Proving the ground-state spin of a dimer of corner-sharing t₂g ions with three electrons as the hopping varies

The cluster has six orbitals and three electrons, with model parameters in eV:
- ions A and B: orbitals xz, yz and xy at ε = 0, with yz and xy raised by 0.5; U = 3, J = 0.7
Each atom has Σ εᵢnᵢ + U Σ nᵢ↑nᵢ↓, plus Kanamori's (U − 5J/2)nᵢnⱼ − 2J Sᵢ·Sⱼ + J(c†ᵢ↑c†ᵢ↓cⱼ↓cⱼ↑ + h.c.) for each pair of its orbitals. The hopping −t Σσ (c†ᵢσ cⱼσ + h.c.) has t = 0.2 for A(xz)–B(xz) and A(yz)–B(yz).

Let H(λ) be this Hamiltonian with every hopping multiplied by λ. E(S) is the finite model's lowest energy with three electrons and total spin S. Which spin is lowest at each point of 1 ≤ λ ≤ 2?

Lower bounds are rounded down (after a tiny safety margin that can shift even round values), intervals where the spin is proved are rounded inwards, and those that contain a crossing outwards. Percentages come from the printed intervals.

Values on a grid prove nothing in between, but each E is a minimum of functions linear in λ, and so is concave. It therefore lies above the chord through any two lower bounds, between their points, and below the straight line ⟨H(λ)⟩ of any one trial state, whose slope is that state's hopping energy per unit λ. The lower bounds below come from verified Cholesky factorizations (the numbers of multiplets are 70 for S = 1/2 and 20 for S = 3/2; 0.08 s in all), and the lines from the lowest state at each point, rounded upwards.

λ | E(1/2) ≥ | line above E(1/2) | E(3/2) ≥ | line above E(3/2)
1 | 1.2308 | 1.4688 − 0.2379λ | 1.1999 | 1.4001 − 0.1999λ
1.4 | 1.1253 | 1.5292 − 0.2883λ | 1.1199 | 1.4001 − 0.1999λ
1.45 | 1.1107 | 1.5376 − 0.2942λ | 1.1099 | 1.4001 − 0.1999λ
2 | 0.9323 | 1.6377 − 0.3526λ | 0.9999 | 1.4001 − 0.1999λ

The points were chosen one at a time, each near the middle of a long stretch that was still open. Using every interval's chords and the lines from its two ends, they decide this much:

point added | proved | share of the range left open
1 and 2 | S = 3/2 on (1, 1.31); S = 1/2 on (1.56, 2) | 25%
1.4 | S = 3/2 on (1, 1.441); S = 1/2 on (1.465, 2) | 2.4%
1.45 | S = 3/2 on (1, 1.453); S = 1/2 on (1.462, 2) | 0.90%

The quartet and the doublet cross somewhere in 1.453 ≤ λ ≤ 1.462. At λ = 1.45 their lines' slopes are −0.1999 and −0.2942, so raising λ favours the doublet.